A ±J spin glass on the honeycomb lattice, repeating every 18 sites

The infinite honeycomb lattice consists of the integer points (x, y) with x − y not divisible by 3, with metric R² = x² + xy + y². Spins σ = ±1 have H = −Σ J σσ′, with bonds on the pairs at R² = 1. The couplings have periods (3,3) and (−3,6). A cell's sites are a (1,0), b (0,1), c (2,1), d (0,2), e (1,2), f (3,2), g (−1,3), h (1,3), i (2,3), j (−1,4), k (0,4), l (2,4), m (−2,5), n (0,5), o (1,5), p (−1,6), q (1,6), r (0,7). Two letters name a bond, which may cross into the next cell. Unless listed, J = 1.

Sample 1: J = −1 on ap, bd, cr, de, fm, hi, lo, no.
Sample 2: J = −1 on bl, eh, jm, oq.
Sample 3: J = −1 on ab, cr, fi, fm, gj, hi, hk, il, jm, lo, no.

Bound each sample's ground-state energy per cell, E₀, over all configurations of the infinite lattice.

Per cell, E = −S + 2W, where S is the sum of the strengths |J|, and W is that sum over the broken (positive) terms. A loop with a negative product of J is frustrated: it must break a bond. If such loops are weighted so that those through each term add to at most its strength, their total weight is at most W. Those tried here repeat no letter, and loops must close in the infinite lattice.

Sample 1 has S = 27. Its shortest candidates have 6 terms (abdecp, ablifm, amjknp, dehkjg, fmjgqr, hilonk), and the best weights give W ≥ 3.
The certificate puts weight 1 on abdecp, fmjgqr, hilonk. So E₀ ≥ −27 + 2·3 = −21.
Setting σ = +1 only on d, f, g, i, o, q, r breaks ap, gj, il, so W = 3 and E₀ = −21. A ground state can break terms with spare strength only at zero density, and here these are am, bl, cr, dg, eh, fi, jk, np, oq.

Sample 2 has S = 27. Its shortest candidates have 6 terms (ablifm, amjknp, cehifr, cpnoqr, dehkjg, fmjgqr), and the best weights give W ≥ 3.
The certificate puts weight 1 on ablifm, cpnoqr, dehkjg. So E₀ ≥ −27 + 2·3 = −21.
Setting σ = +1 only on h, i, j, k, l, n, o breaks fi, gj, np, so W = 3 and E₀ = −21. Strength is spare on ap, bd, ce, fr, gq, hi, jm, kn, lo.

Sample 3 has S = 27. Its shortest candidates have 6 terms (abdecp, amjknp, bdgqol, cehifr, fmjgqr, hilonk), and the best weights give W ≥ 3.
The certificate puts weight 1 on amjknp, bdgqol, cehifr. So E₀ ≥ −27 + 2·3 = −21.
Setting σ = +1 only on a, c, i, j, k, m, n, p breaks ce, jm, lo, so W = 3 and E₀ = −21. Strength is spare on ab, cp, de, fm, gj, hk, il, no, qr.

All this took 0.1 s.